Cutting a seven-site cluster with 12 bonds into fragments: lower bounds in the Hubbard model

The seven sites have one orbital each, and the 12 bonds are 1–2–…–7, 1–5, 2–7, 3–6, 3–7, 4–6 and 4–7. The Hamiltonian is H = −t Σ hᵢⱼ + U Σ nᵢ↑nᵢ↓, where hᵢⱼ = Σσ (c†ᵢσ cⱼσ + h.c.) hops along a bond. Here t = 1 and U = 8, so energies are in units of t.

We bound E₀, the lowest energy of this finite lattice model with seven electrons, using interacting pieces of at most six sites.

Bounds are rounded outwards (lower ones down, upper ones up), unless marked “about”. Gaps and percentages come from the printed numbers.

From above, the best determinant found gives −2.142 and a Lanczos vector of spin 1/2 over 1225 determinants gives E₀ ≤ −2.670, with a hopping energy of −4.79. For a lower bound, put xᵢ = nᵢ − 1 and qᵢ = xᵢ²/2. Since Σxᵢ = 0, the on-site terms equal 8Σqᵢ, and any multiple μΣxᵢ can be subtracted. If H is cut into pieces, E₀ is at least the sum of their lowest eigenvalues, each taken over all electron numbers N and spins S (Anderson's bound).

Start with the connected triples. Each term is shared equally among those of the 19 pieces that contain it. Here μ = 0. Like pieces share a row.

piece | how many | N, S | energy ≥
−(1/3)h₁₂ − 0.25h₂₃ + 1.6q₁ + q₂ + (8/9)q₃ | 4 | 3, 1/2 | −0.37142
−(1/3)(h₁₂ + h₁₅) + 1.6q₁ + q₂ + q₅ | 1 | 3, 1/2 | −0.42492
−(1/4)(h₂₃ + h₃₄) + q₂ + (8/9)(q₃ + q₄) | 8 | 3, 1/2 | −0.32751
−(1/4)(h₂₃ + h₂₇) − (1/3)h₃₇ + q₂ + (8/9)(q₃ + q₇) | 2 | 3, 1/2 | −0.46891
−(1/4)(h₃₄ + h₃₆) − (1/3)h₄₆ + (8/9)(q₃ + q₄ + q₆) | 4 | 3, 1/2 | −0.47428

So E₀ ≥ −4×0.37142 − 0.42492 − 8×0.32751 − 2×0.46891 − 4×0.47428 = −7.36562. The pieces' ground states disagree: ⟨h₃₄⟩ is 0.42 in {3, 4, 6} but 1.13 in {3, 4, 5} (the symmetry-averaged trial state has 0.43), and ⟨q₃⟩ is 0.050 in {3, 4, 6} but 0.128 in {3, 6, 7} (the trial state has 0.038). Moving a little of a term to the piece where it contributes the higher energy raises the sum.

The next table tunes the shares, then adds a free-electron piece that spans the whole graph (its minimum is −Σ|one-electron levels|), and then lets overlapping pieces trade terms Sᵢ·Sⱼ, xᵢxⱼ and longer hops that cancel in the sum. Each entry has its own tuned μ. A piece that lies inside a larger one is dropped. A linking piece is a bond that those rings miss, with its neighbours if that makes at most six.

pieces | how many | sites in each | equal | tuned | free piece | trades | gap/hopping energy | seconds
bonds | 12 | 2 | −13.885 | −13.785 | −7.679 | −7.679 | 105% | 0.3
stars (a site and its neighbours) | 5 | 3–5 | −4.162 | −3.466 | −3.466 | −3.386 | 15% | 1.6
connected triples | 19 | 3 | −7.366 | −5.699 | −5.451 | −5.246 | 54% | 0.9
connected sets of four | 27 | 4 | −6.508 | −4.205 | −4.205 | −3.858 | 25% | 2.9
fused triangles (joined in pairs where they share a bond) with linking pieces | 7 | 4–5 | −4.595 | −4.103 | −4.103 | −3.790 | 23% | 1.9
bonds with all their neighbours | 5 | 5–6 | −3.868 | −3.177 | −3.177 | −2.823 | 3.2% | 12

For the bonds with all their neighbours, the three steps remove 58%, 0% and 30% of the equal shares' gap. Without the free piece, the tuned bonds do worse than simply dropping U, which gives about −10.29.

Here is a whole certificate on the bonds with all their neighbours, with the shares from the column “tuned” rounded. Here μ = −0.14. Copies are images under the symmetries of H. A piece's slack is its mean in the symmetry-averaged trial state less its bound.

piece | copies | N, S | energy ≥ | slack
−0.42h₁₂ − 0.64(h₂₃ + h₂₇) − 0.27(h₃₄ + h₃₆ + h₄₇ + h₆₇) − 0.46h₃₇ − 0.09h₄₆ + 0.55q₁ + 5.8q₂ + 4.28(q₃ + q₇) + 0.05(q₄ + q₆) − 0.11x₁ + 0.09x₂ + 0.16(x₃ + x₇) − 0.1(x₄ + x₆) | 2 | 7, 3/2 | −0.870 | 0.114
−0.35h₁₂ − 0.23h₁₅ − 0.1(h₂₃ + h₂₇) + 0.02h₃₇ + 3.45q₁ + 1.74q₂ + 0.09(q₃ + q₇) + 0.15q₅ + 0.18x₁ + 0.15x₂ + 0.04(x₃ + x₇) + 0.08x₅ | 2 | 4, 1 | −0.285 | 0.103
−0.26(h₂₃ + h₂₇ + h₄₅ + h₅₆) − 0.46(h₃₄ + h₃₆ + h₄₇ + h₆₇) − 0.47(h₃₇ + h₄₆) + 0.31(q₂ + q₅) + 3.58(q₃ + q₄ + q₆ + q₇) − 0.18(x₂ + x₅) + 0.04(x₃ + x₄ + x₆ + x₇) | 1 | 7, 1/2 | −0.876 | 0.080

So E₀ ≥ −2×0.870 − 2×0.285 − 0.876 = −3.186. The slacks of all copies add up to 0.514, which is this certificate's gap up to rounding, and 44% of that lies in the piece on {1, 2, 3, 4, 6, 7} and its image. The best entry in the table of all the cuts gives −2.823 ≤ E₀ ≤ −2.670.